Ground-state bootstrap of a Kerr oscillator and one linear mode with one-photon driving

Bosonic modes a and b have, with no cut-off on the number of quanta,
  H = a†²a² − 3a†a − 3(a† + a) + 2b†b − 0.25(a†b + b†a) + (a†b† + ab).
Bound its lowest eigenvalue E₀ on both sides.

Bounds, including derived ones, are rounded outwards (lower ones down, upper ones up). Widths and growth factors come from the printed numbers.

Means are taken in a ground state, averaged over complex conjugation, so they are real. The equations of motion are
  [a, H] = 2a†a² − 3a + b† − 0.25b − 3
  [b, H] = a† − 0.25a + 2b
Stationarity, ⟨[O, H]⟩ = 0, gives
  O = a: 2⟨a†a²⟩ − 3⟨a⟩ + 0.75⟨b⟩ − 3 = 0
  O = b: 0.75⟨a⟩ + 2⟨b⟩ = 0
  O = a²: 4⟨a†a³⟩ − 4⟨a²⟩ − 0.5⟨ab⟩ + 2⟨b†a⟩ − 6⟨a⟩ = 0
  O = a†b: −2⟨a†b†a²⟩ + ⟨a²⟩ − 0.25⟨a†a⟩ + 5⟨b†a⟩ − ⟨b²⟩ + 0.25⟨b†b⟩ + 3⟨b⟩ = 0
  O = ab: 2⟨a†a²b⟩ − 0.25⟨a²⟩ + ⟨a†a⟩ − ⟨ab⟩ − 0.25⟨b²⟩ + ⟨b†b⟩ − 3⟨b⟩ + 1 = 0
No operator lowers the ground energy, so ⟨O†[H, O]⟩ ≥ 0:
  O = a: −2⟨a†²a²⟩ + 3⟨a†a⟩ − ⟨ab⟩ + 0.25⟨b†a⟩ + 3⟨a⟩ ≥ 0
  O = a†: 2⟨a†²a²⟩ + ⟨a†a⟩ + ⟨ab⟩ − 0.25⟨b†a⟩ − 3⟨a⟩ − 3 ≥ 0
  O = b: −⟨ab⟩ + 0.25⟨b†a⟩ − 2⟨b†b⟩ ≥ 0
  O = b†: ⟨ab⟩ − 0.25⟨b†a⟩ + 2⟨b†b⟩ + 2 ≥ 0
  O = a†a: −⟨ab⟩ + 0.25⟨b†a⟩ + 3⟨a⟩ ≥ 0
  O = a†b: 2⟨a†²b†a²b⟩ − ⟨a†a²b⟩ + 0.25⟨a†b†a²⟩ − ⟨a†b†ab⟩ + ⟨b†ab²⟩ − 0.25⟨b†²ab⟩ − 3⟨b†ab⟩ − 2⟨ab⟩ + 0.25⟨b†a⟩ − 5⟨b†b⟩ ≥ 0

For a short certificate, H equals −13 + v†Gv, where the positive pivots of G's Gaussian elimination show that it is a sum of squares:
  v = (b, a†a, b†, a, a†, 1), G = [1.807, −0.384, 0, −0.112, 0.608, 1.4; −0.384, 1, 0.384, 0.618, −0.618, −2.89; 0, 0.384, 0.193, 0.392, −0.138, −1.4; −0.112, 0.618, 0.392, 1.145, 0, −3.44; 0.608, −0.618, −0.138, 0, 0.635, 1.058; 1.4, −2.89, −1.4, −3.44, 1.058, 12.172], pivots ≈ 1.8, 0.92, 0.032, 0.12, 0.0038, 0.033
So E₀ ≥ −13.

By themselves, squares O†O with O above weight 2 add nothing, since their leading terms can't cancel. They count in the rows that impose both ⟨O†O⟩ ≥ 0 and ⟨O†[H, O]⟩ ≥ 0. The weights are 1 for a and 2 for b. The table has the least and greatest ⟨H⟩ that the constraints allow, for all O up to a weight, from exactly checked semidefinite duals. The width between them is relative to 1.37, the best upper bound's gain over the best coherent state, whose energy is about −11.447.

constraints | free moments | lower | upper | width | seconds
squares only | 16 | −12.854 | none | — | 0.02
both, weight 2 | 14 | −12.854 | −11.38 | 1.1 | 0.03
both, weight 3 | 33 | −12.82133 | −12.807 | 0.010 | 0.1
both, weight 4 | 60 | −12.82082355 | −12.8208135 | 7.3×10⁻⁶ | 0.5
both, weight 5 | 102 | −12.82082286 | −12.82082284 | 1.5×10⁻⁸ | 3

A trial state with 30 oscillator states a mode gives E₀ ≤ −12.82082285. With constraints left out at weight 3, each bound's distance from the opposite end of the best interval, [−12.82082286, −12.82082285], grows by the factor in brackets:

restriction | lower | upper
O above weight 2 only annihilates | −12.853 (×63) | −12.54 (×20)
O above weight 2 has at most one creation operator | −12.834 (×26) | −12.65 (×12)
no O above weight 2 mixes modes | −12.8230 (×4.3) | −12.775 (×3.3)
⟨O†[H, O]⟩ ≥ 0 only to weight 2, stationarity kept | −12.8244 (×7.1) | −12.733 (×6.4)
⟨O†O⟩ only to weight 2 | −12.838 (×34) | −12.70 (×8.7)

With ⟨H⟩ at most the trial state's energy, the constraints bound other means, beside uncertified values.

mean of | certified at weight 3 | an optimum with squares only
a†a | [2.88219, 2.88307] | 2.89
b†b | [0.4006, 0.4018] | 0.41
a†²a² | [6.5497, 6.5540] | 6.54
a† + a | [3.1996, 3.2007] | 3.19
a†² + a² | [4.0943, 4.0993] | 4.01
a†b + b†a | [−1.7115, −1.7086] | −1.71
a†b† + ab | [−2.3561, −2.3526] | −2.42
a†b†ab | [1.38, 1.54] | not fixed

The best coherent state, rounded to a = 1.6 and b = −0.6, gives E₀ ≤ −11.446. The ratio ⟨a†²a²⟩/⟨a†a⟩² is in [0.7879, 0.7890], so the number distribution is narrower than Poisson's. The variance of a + a† is in [0.614, 0.628], below the vacuum's 1. The covariance of a†a and b†b is positive, in [0.22, 0.39].